Ground-state positivity for the transverse-field Ising model on a bow tie

Each site has a spin ½ with Pauli matrices X, Y, Z, and a string is a product of these. Without a trial state, bound ⟨O⟩ from below in every ground state, for
  (a) H = −3Z₁Z₂ − 2Z₁Z₃ − 2Z₂Z₃ − 2Z₃Z₄ − 2Z₃Z₅ − 3Z₄Z₅ − 5X₁ − 5X₂ − 2X₃ − 5X₄ − 5X₅
    O = Z₁Z₂
  (b) H = −3Z₁Z₂ − 3Z₁Z₃ − 4Z₂Z₃ − 3Z₃Z₄ − 4Z₃Z₅ − 3Z₄Z₅ − 4X₁ − 4X₂ − 2X₃ − 4X₄ − 4X₅
    O = X₄
  (c) H = −Z₁Z₂ − Z₁Z₃ − Z₂Z₃ − Z₃Z₄ − Z₃Z₅ − Z₄Z₅ − X₁ − X₂ − X₃ − X₄ − X₅
    O = Z₄Z₅

Lower bounds are rounded down. Percentages come from the rounded numbers as printed.

(a) No operator A can lower a ground state's energy E₀, so ⟨A†[H, A]⟩ = ⟨A†(H − E₀)A⟩ ≥ 0. Write Re for the Hermitian part. Squares have nonnegative means in any state. A commutator with H has mean 0 in any eigenstate. Take
  A₁ = 4X₁ + iY₁Z₂ + iY₁Z₃ − X₁X₂
    [H, A₁] = −24iY₁Z₂ − 10X₁Z₂Z₃ − 10Y₁Y₂ − 16iY₁Z₃ + 4iY₁X₂Z₃ + 4iX₁Y₂Z₃ + 10Z₁Z₂ + 10Z₁Z₃ − 4Y₁Y₃ − 10X₁
    Re(A₁†[H, A₁]) = −80 + 106Z₁Z₂ − 76Z₂Z₃ + 88Z₁Z₃ − 36Z₁X₂Z₃ + 20X₁ + 24X₂ + 4X₃ + 20X₁Z₂Z₃ + 10Y₁Y₂
  A₂ = 6X₂ + 2iZ₁Y₂ + iY₂Z₃
    [H, A₂] = −36iZ₁Y₂ − 16X₂ − 14Z₁X₂Z₃ − 24iY₂Z₃ − 20Y₁Y₂ + 20Z₁Z₂ + 10Z₂Z₃ − 4Y₂Y₃
    Re(A₂†[H, A₂]) = −192 + 262Z₁Z₂ − 168Z₁Z₃ + 188Z₂Z₃ + 40X₁ + 50X₂ + 4X₃ + 40Z₁X₂Z₃
  A₃ = 9Z₁Z₂ − 2Z₁Z₃ − X₂ − 8iZ₁Y₂
    A₃†A₃ = 150 − 36Z₂Z₃ − 144X₂ + 4Z₁X₂Z₃ − 16Z₁Z₂
  i[H, Y₁Z₂]/2 = −3X₁ − 2X₁Z₂Z₃ + 5Z₁Z₂ − 5Y₁Y₂, whose mean is 0
  i[H, Z₁Y₂]/2 = −3X₂ − 2Z₁X₂Z₃ − 5Y₁Y₂ + 5Z₁Z₂, whose mean is 0
Let W = 4Re(A₁†[H, A₁]) + 2Re(A₂†[H, A₂]) + 2A₃†A₃ + 40(i[H, Y₁Z₂]/2) − 31(i[H, Z₁Y₂]/2), and compare it with O term by term:
operator | coefficient in W | in 961·O
Z₁Z₂ | 4·106 + 2·262 + 2·(−16) + 40·5 − 31·5 = 961 | 961
Z₂Z₃ | 4·(−76) + 2·188 + 2·(−36) = 0 | 0
Z₁Z₃ | 4·88 + 2·(−168) = 16 | 0
Z₁X₂Z₃ | 4·(−36) + 2·40 + 2·4 − 31·(−2) = 6 | 0
X₁ | 4·20 + 2·40 + 40·(−3) = 40 | 0
X₂ | 4·24 + 2·50 + 2·(−144) − 31·(−3) = 1 | 0
X₃ | 4·4 + 2·4 = 24 | 0
X₁Z₂Z₃ | 4·20 + 40·(−2) = 0 | 0
Y₁Y₂ | 4·10 + 40·(−5) − 31·(−5) = −5 | 0
1 | 4·(−80) + 2·(−192) + 2·150 = −404 | 0
So 961·O = W + 404 − 16Z₁Z₃ − 6Z₁X₂Z₃ − 40X₁ − X₂ − 24X₃ + 5Y₁Y₂. As ⟨W⟩ ≥ 0 and no string's mean exceeds 1 in size, ⟨O⟩ ≥ (404 − 16 − 6 − 40 − 1 − 24 − 5)/961 = 312/961 ≥ 0.3246.

Numerically (uncertified) the mean is 0.395, of which the bound proves 82%.

(b) Take
  A₁ = 10Z₄ − 5iY₄ + Z₃
    [H, A₁] = 30Z₃X₄ − 40Z₄ + 30X₄Z₅ + 4iY₃ + 80iY₄
    Re(A₁†[H, A₁]) = −800 + 110Z₃Z₄ + 30Z₃X₄Z₅ + 150Z₄Z₅ + 4X₃ + 1030X₄ − 20Y₃Y₄
  A₂ = 6X₄ − 5Z₄Z₅ + 3iZ₃Y₄ + 5iY₄Z₅
    A₂†A₂ = 95 − 36Z₃Z₄ − 60Z₄Z₅ − 30Z₃X₄Z₅ − 50X₄ + 30Z₃Z₅
  i[H, Z₃Y₄]/2 = −3X₄ − 3Z₃X₄Z₅ − 2Y₃Y₄ + 4Z₃Z₄, whose mean is 0
Let W = Re(A₁†[H, A₁]) + 2A₂†A₂ − 10(i[H, Z₃Y₄]/2):
operator | in W | in 960·O
X₄ | 1030 + 2·(−50) − 10·(−3) = 960 | 960
Z₃Z₄ | 110 + 2·(−36) − 10·4 = −2 | 0
Z₃X₄Z₅ | 30 + 2·(−30) − 10·(−3) = 0 | 0
Z₄Z₅ | 150 + 2·(−60) = 30 | 0
X₃ | 4 | 0
Y₃Y₄ | −20 − 10·(−2) = 0 | 0
Z₃Z₅ | 2·30 = 60 | 0
1 | −800 + 2·95 = −610 | 0
So 960·O = W + 610 + 2Z₃Z₄ − 30Z₄Z₅ − 4X₃ − 60Z₃Z₅. Thus ⟨O⟩ ≥ (610 − 2 − 30 − 4 − 60)/960 = 257/480 ≥ 0.5354.

Numerically the mean is 0.650, of which the bound proves 82%.

(c) Take
  A₁ = 3X₄ + iY₄Z₅ + iZ₃Y₄
    [H, A₁] = −6iZ₃Y₄ − 4Z₃X₄Z₅ − 4X₄ − 6iY₄Z₅ − 2Y₃Y₄ + 2Z₄Z₅ + 2Z₃Z₄ − 2Y₄Y₅
    Re(A₁†[H, A₁]) = −24 + 26Z₃Z₄ − 24Z₃Z₅ + 26Z₄Z₅ + 2X₃ + 4X₄ + 2X₅ + 4Z₃X₄Z₅
  A₂ = 9X₅ + 4iZ₄Y₅ + 3iZ₃Y₅ − 2X₄X₅
    [H, A₂] = −14Z₃Z₄X₅ − 18iZ₃Y₅ − 18iZ₄Y₅ + 4iZ₃Y₄X₅ − 14X₅ + 4iZ₃X₄Y₅ − 8Y₄Y₅ − 6Y₃Y₅ + 8Z₄Z₅ + 6Z₃Z₅
    Re(A₂†[H, A₂]) = −252 − 244Z₃Z₄ + 268Z₃Z₅ + 244Z₄Z₅ − 88Z₃X₄Z₅ + 18X₃ + 72X₄ + 50X₅ + 48Z₃Z₄X₅ + 16Y₄Y₅
  A₃ = 9Z₄Z₅ − 2Z₃Z₅ − 4X₄ − 8iY₄Z₅ − iZ₄Y₅
    A₃†A₃ = 166 − 36Z₃Z₄ − 144X₄ − 18X₅ + 16Z₃X₄Z₅ + 4Z₃Z₄X₅ − 64Z₄Z₅ + 8Y₄Y₅ + 16X₄X₅
  i[H, Y₄Z₅]/2 = −Z₃X₄Z₅ − X₄ + Z₄Z₅ − Y₄Y₅, whose mean is 0
  i[H, Z₄Y₅]/2 = −Z₃Z₄X₅ − X₅ − Y₄Y₅ + Z₄Z₅, whose mean is 0
Let W = 11Re(A₁†[H, A₁]) + Re(A₂†[H, A₂]) + A₃†A₃ − 28(i[H, Y₄Z₅]/2) + 52(i[H, Z₄Y₅]/2):
operator | in W | in 490·O
Z₄Z₅ | 11·26 + 244 − 64 − 28 + 52 = 490 | 490
Z₃Z₄ | 11·26 − 244 − 36 = 6 | 0
Z₃Z₅ | 11·(−24) + 268 = 4 | 0
X₃ | 11·2 + 18 = 40 | 0
X₄ | 11·4 + 72 − 144 − 28·(−1) = 0 | 0
X₅ | 11·2 + 50 − 18 + 52·(−1) = 2 | 0
Z₃X₄Z₅ | 11·4 − 88 + 16 − 28·(−1) = 0 | 0
Z₃Z₄X₅ | 48 + 4 + 52·(−1) = 0 | 0
Y₄Y₅ | 16 + 8 − 28·(−1) + 52·(−1) = 0 | 0
X₄X₅ | 16 | 0
1 | 11·(−24) − 252 + 166 = −350 | 0
So 490·O = W + 350 − 6Z₃Z₄ − 4Z₃Z₅ − 40X₃ − 2X₅ − 16X₄X₅. Thus ⟨O⟩ ≥ (350 − 6 − 4 − 40 − 2 − 16)/490 = 141/245 ≥ 0.5755.

Numerically the mean is 0.733, of which the bound proves 79%.